Closed-form bounds for an acyclic C₉H₁₁ radical in the Hubbard model

The molecule is C₉H₁₁, with the SMILES [CH2]C(=C)C(=C)C=CC=C. Its nine carbons, numbered in that order, have one π orbital each, and the eight bonds are 1–2–3, 4–5, 6–7–8–9, 2–4 and 4–6. The Hamiltonian is H = −t Σ hᵢⱼ + U Σ nᵢ↑nᵢ↓, where hᵢⱼ = Σσ (c†ᵢσ cⱼσ + h.c.) hops along a bond. Here t = 1 and U = 2.4, so energies are in units of t.

We bracket E₀, the lowest energy of this finite lattice model with nine π electrons, from the bond graph and its spectrum. Working figures are rounded, while bounds come from interval arithmetic.

Bounds are rounded outwards (lower ones down, upper ones up), and working figures to the nearest. Gaps and percentages come from the printed bounds, and a percentage after “at least” is rounded down.

The graph is bipartite, with the five atoms 1, 3, 4, 7 and 9 on one sublattice and four on the other, so by Lieb's theorem the ground state has spin 1/2. Its adjacency matrix A has one zero eigenvalue, and the others are ±x, where y = x² solves y⁴ − 8y³ + 19y² − 14y + 2 = 0. So x = 2.0840, 1.5718, 1 and 0.4317. Dropping the repulsion gives E₀ ≥ −2Σx ≥ −10.176.

Langer and Mattis's bound splits H − 5.4 by spin, into two copies of Tσ + 0.6Σsᵢ(nᵢσ − ½), where Tσ is one spin's hopping and sᵢ = 2nᵢ,−σ − 1 = ±1 is conserved. With s the diagonal matrix of those signs, each is at least −½tr√(A² + 0.36 − 0.6(As + sA)). Changing sign on one sublattice reverses only the last term, so by concavity it can be dropped:
E₀ ≥ 5.4 − tr√(A² + 0.36) ≈ 5.4 − 2(2.1687 + 1.6824 + 1.1662 + 0.7392) − 0.6 = −6.7130, and the certified bound is E₀ ≥ −6.713.

Counting closed walks avoids the eigenvalues. From tr A² = 16, Jensen's inequality gives E₀ ≥ 5.4 − 9√(16/9 + 0.36) ≥ −7.760. The graph has eight bonds, nine two-bond paths, eight three-bond paths and two three-armed stars, so tr A⁴ = 2×8 + 4×9 = 52 and tr A⁶ = 2×8 + 12×9 + 6×8 + 12×2 = 196. The Gauss rule with these moments of y = x² has nodes at the roots of 53y² − 233y + 108, 0.5266 and 3.8696, with weights 5.6316 and 3.3684. It can only overestimate √(y + 0.36), whose fourth derivative is negative, so E₀ ≥ −6.831, which recovers 89% of the 1.047 that Jensen lost.

For upper bounds, let the two spins fill the negative levels of −A with opposite staggered potentials ±Δ. At Δ = 0.7, with ω = √(x² + Δ²), each eigenvalue ±x contributes −x²/ω to the hopping energy and Δ/ω to the total staggered moment.

x | eigenvalues | ω | x²/ω | Δ/ω
2.0840 | 2 | 2.1984 | 1.9756 | 0.3184
1.5718 | 2 | 1.7206 | 1.4359 | 0.4068
1.0000 | 2 | 1.2207 | 0.8192 | 0.5734
0.4317 | 2 | 0.8224 | 0.2266 | 0.8512
0.0000 | 1 | 0.7000 | 0.0000 | 1.0000

The hopping energy is −8.9146, and the moment per atom is m = 0.58884. Each atom's double occupancy is (1 − mᵢ²)/4, and uneven moments only lower the total, so this spin-density wave's repulsion is at most 5.4(1 − m²) ≈ 3.5276, and E₀ ≤ −5.386. A self-consistent unrestricted determinant reaches −5.481, with |n↑ − n↓| = 0.75 (1, 3), 0.71 (5), 0.66 (9), 0.51 (6), 0.49 (7), 0.45 (8), 0.40 (4) and 0.39 (2) on the atoms in brackets.

A product of singlets puts the two-electron ground state on 2–3, 4–5, 6–7 and 8–9 (1.2 − √5.44 = −1.1324 each), and leaves one electron on atom 1. The other four bonds average to zero, so E₀ ≤ −4.529.

With the unrestricted determinant, −6.713 ≤ E₀ ≤ −5.481, a gap of 22% of that state's binding energy from separate atoms. A Lanczos vector over 15,876 determinants reaches −6.188, so at least 57% of that gap is on the upper side. Redoing the closed-form constructions at other U gives (with a dash where no state binds by more than 1):

U | E₀ ≥ | ≤ spin-density wave | ≤ product of singlets | gap to the best of these
0.5 | −9.244 | −9.067 | −7.062 | 2.0%
1 | −8.441 | −7.979 | −6.246 | 5.8%
2 | −7.143 | −6.017 | −4.944 | 19%
4 | −5.356 | −3.669 | −3.313 | 46%
8 | −3.429 | −1.955 | −1.888 | 75%
16 | −1.909 | −0.994 | −0.984 | –